Proving the ground-state spin of a six-site cluster with nine bonds as a hopping varies

The six sites have one orbital each, and the nine bonds are 1–2–3–4–5–6, 2–4, 2–6, 3–5 and 4–6. The Hamiltonian is H = −t Σ hᵢⱼ + U Σ nᵢ↑nᵢ↓, where hᵢⱼ = Σσ (c†ᵢσ cⱼσ + h.c.) hops along a bond. Here t = −1 and U = 8, so energies are in units of |t|.

Let H(λ) be this Hamiltonian with the hopping on 4–5 multiplied by λ. E(S) is the finite model's lowest energy with six electrons and total spin S. Which spin is lowest at each point of 1 ≤ λ ≤ 2?

Lower bounds are rounded down, intervals where the spin is proved are rounded inwards, and those that contain a crossing outwards. Percentages come from the printed intervals.

Values on a grid prove nothing in between, but each E is a minimum of functions linear in λ, and so is concave. It therefore lies above the chord through any two lower bounds, between their points, and below the straight line ⟨H(λ)⟩ of any one trial state, whose slope is that state's hopping energy on the scaled bonds per unit λ. The lower bounds below come from verified Cholesky factorizations (the numbers of multiplets are 175 for S = 0 and 189 for S = 1; 0.2 s in all), and the lines from the lowest state at each point, rounded upwards.

λ | E(0) ≥ | line above E(0) | E(1) ≥ | line above E(1) | other spins ≥
1 | −2.1879 | −2.1621 − 0.0256λ | −2.0238 | −1.6032 − 0.4205λ | −1.4361
1.23 | −2.1949 | −2.1503 − 0.0361λ | −2.1852 | −1.0744 − 0.903λ | −1.5230
1.3 | −2.1976 | −2.1432 − 0.0418λ | −2.2510 | −0.9825 − 0.9757λ | −1.5699
1.5 | −2.3775 | −0.6459 − 1.1543λ | −2.4622 | −0.773 − 1.126λ | −1.7488
2 | −3.0121 | −0.2726 − 1.3697λ | −3.0905 | −0.3567 − 1.3668λ | −2.3518

The lines above E(1) from λ = 1.5 and 2 meet at λ ≈ 1.72882, at a height of −2.7197. The nearest rival chord, under E(0), is at −2.6679 there and clears both ends too, so S = 1 on that whole interval. Between λ = 1.23 and 1.3, the chord under E(1) minus the line −2.1503 − 0.0361λ above E(0) goes from 0.009503 to −0.05377, which gives S = 0 from 1.23 up to 1.2405. Between λ = 1.3 and 1.23, the chord under E(0) minus the line −0.9825 − 0.9757λ above E(1) goes from 0.05331 to −0.012289, which gives S = 1 from 1.3 down to 1.244. The points were chosen one at a time, each near the middle of a long stretch that was still open. Using every interval's chords and the lines from its two ends, they decide this much:

point added | proved | share of the range left open
1 and 2 | S = 0 on (1, 1.15); S = 1 on (1.86, 2) | 71%
1.5 | S = 0 on (1, 1.19); S = 1 on (1.39, 2) | 20%
1.3 | S = 0 on (1, 1.225); S = 1 on (1.244, 2) | 1.9%
1.23 | S = 0 on (1, 1.2405); S = 1 on (1.2414, 2) | 0.090%

The singlet and the triplet cross somewhere in 1.2405 ≤ λ ≤ 1.2414. At λ = 1.23 their lines' slopes are −0.0361 and −0.903, so raising λ favours the triplet.